Concavity in a coupling for the spin-1/2 XXZ model on a graph of eight sites and nine bonds

The bonds ⟨ij⟩ are 1–2, 2–3, 2–4, 3–5, 3–6, 4–5, 4–6, 5–7, 6–8. H = Σ J [SᵢˣSⱼˣ + SᵢʸSⱼʸ + Δ SᵢᶻSⱼᶻ], in the sector whose total Sᶻ is N below its maximum. Bound the lowest eigenvalue E(Δ) over the whole range given, and at its midpoint the ground-state mean O of dH/dΔ, which is Σ J SᵢᶻSⱼᶻ.
  (a) N = 4; J = 4; −1 ≤ Δ ≤ 1
  (b) N = 4; J = 4; 0 ≤ Δ ≤ 2

Bounds are rounded outwards (lower ones down, upper ones up). Percentages come from the rounded numbers as printed.

(a) Turn sites 2, 5 and 6 by π about z, which reverses the sign of the transverse terms (Marshall). No off-diagonal element is positive, so by Perron–Frobenius some ground state is nonnegative and has every symmetry. Up to the site permutations (1 7 8)(2 5 6), (3 4) and (1 7)(2 5), and flipping all spins, the amplitudes (with their weights) are ψ₁ on ↓↓↓↓↑↑↑↑ (6), ψ₂ on ↓↓↓↑↓↑↑↑ (24), ψ₃ on ↓↓↑↑↓↓↑↑ (6), ψ₄ on ↓↓↑↑↓↑↑↓ (12), ψ₅ on ↓↓↑↑↑↑↓↓ (6), ψ₆ on ↓↑↓↑↓↓↑↑ (12), ψ₇ on ↓↑↓↑↑↑↓↓ (4). The weight w counts the configurations that share an amplitude. H is symmetric for the squared norm Σ wψ², and ⟨H⟩ = Σ wψ(Hψ)/Σ wψ². On the amplitudes, H acts as
  (Hψ)₁ = Δψ₁ − 8ψ₂
  (Hψ)₂ = −2ψ₁ + (−2 + Δ)ψ₂ − 2ψ₃ − 2ψ₄
  (Hψ)₃ = −8ψ₂ − 7Δψ₃ − 4ψ₄ − 4ψ₆
  (Hψ)₄ = −4ψ₂ − 2ψ₃ − 3Δψ₄ − 2ψ₅ − 4ψ₆
  (Hψ)₅ = −4ψ₄ + Δψ₅ − 4ψ₇
  (Hψ)₆ = −2ψ₃ − 4ψ₄ + (−4 − 3Δ)ψ₆ − 2ψ₇
  (Hψ)₇ = −6ψ₅ − 6ψ₆ − 3Δψ₇

For any positive ψ, the lowest level is a weighted average of the entry-by-entry ratios Hψ/ψ, as the overlap of ψ with that nonnegative ground state shows. So the least ratio is a lower bound (Barta). Barta's bound at the two ends:
  at Δ = −1, ψ = (1, 1, 1, 1, 1, 1, 1) gives Hψ = (−9, −9, −9, −9, −9, −9, −9) and E ≥ −9
  at Δ = 1, ψ = (7, 13, 50, 29, 15, 37, 28) gives Hψ = (−97, −185, −718, −417, −213, −531, −396) and E ≥ −417/29 ≥ −14.38
A minimum of linear functions is concave, so in between E lies above the chord through these bounds: E ≥ −11.69 − 2.69Δ.

The trial state (5, 7, 15, 12, 9, 15, 13) gives
  E ≤ [−1680 − 13104 − 14760 − 19584 − 5400 − 29520 − 7488 + (150 + 1176 − 9450 − 5184 + 486 − 8100 − 2028)Δ]/(150 + 1176 + 1350 + 1728 + 486 + 2700 + 676) = (−91536 − 22950Δ)/8266,
so −11.690 ≤ E(0) ≤ −11.07. The midpoint's ground state is a trial state at both ends, so E(midpoint ± s) ≤ E(midpoint) ± sO. Thus (−14.38 + 11.07) ≤ O ≤ (−11.07 + 9), or −3.310 ≤ O ≤ −2.070. Numerically (uncertified) E(0) ≈ −11.076 and O ≈ −2.741, so the range is 45% of |O|.

(b) Now
  (Hψ)₁ = Δψ₁ − 8ψ₂
  (Hψ)₂ = −2ψ₁ + (−2 + Δ)ψ₂ − 2ψ₃ − 2ψ₄
  (Hψ)₃ = −8ψ₂ − 7Δψ₃ − 4ψ₄ − 4ψ₆
  (Hψ)₄ = −4ψ₂ − 2ψ₃ − 3Δψ₄ − 2ψ₅ − 4ψ₆
  (Hψ)₅ = −4ψ₄ + Δψ₅ − 4ψ₇
  (Hψ)₆ = −2ψ₃ − 4ψ₄ + (−4 − 3Δ)ψ₆ − 2ψ₇
  (Hψ)₇ = −6ψ₅ − 6ψ₆ − 3Δψ₇

Barta's bound at the two ends:
  at Δ = 0, ψ = (18, 25, 53, 43, 32, 52, 46) gives Hψ = (−200, −278, −580, −478, −356, −578, −504) and E ≥ −89/8 ≥ −11.13
  at Δ = 2, ψ = (3, 7, 44, 17, 6, 21, 13) gives Hψ = (−50, −128, −824, −314, −108, −392, −240) and E ≥ −206/11 ≥ −18.73
The chord gives E ≥ −11.13 − 3.8Δ.

The trial state (2, 4, 15, 9, 4, 11, 8) gives
  E ≤ [−384 − 5760 − 10080 − 10584 − 1632 − 16632 − 2880 + (24 + 384 − 9450 − 2916 + 96 − 4356 − 768)Δ]/(24 + 384 + 1350 + 972 + 96 + 1452 + 256) = (−47952 − 16986Δ)/4534,
so −14.930 ≤ E(1) ≤ −14.32. The ends then give (−18.73 + 14.32) ≤ O ≤ (−14.32 + 11.13), or −4.410 ≤ O ≤ −3.190. Numerically E(1) ≈ −14.330 and O ≈ −3.758, so the range is 32% of |O|.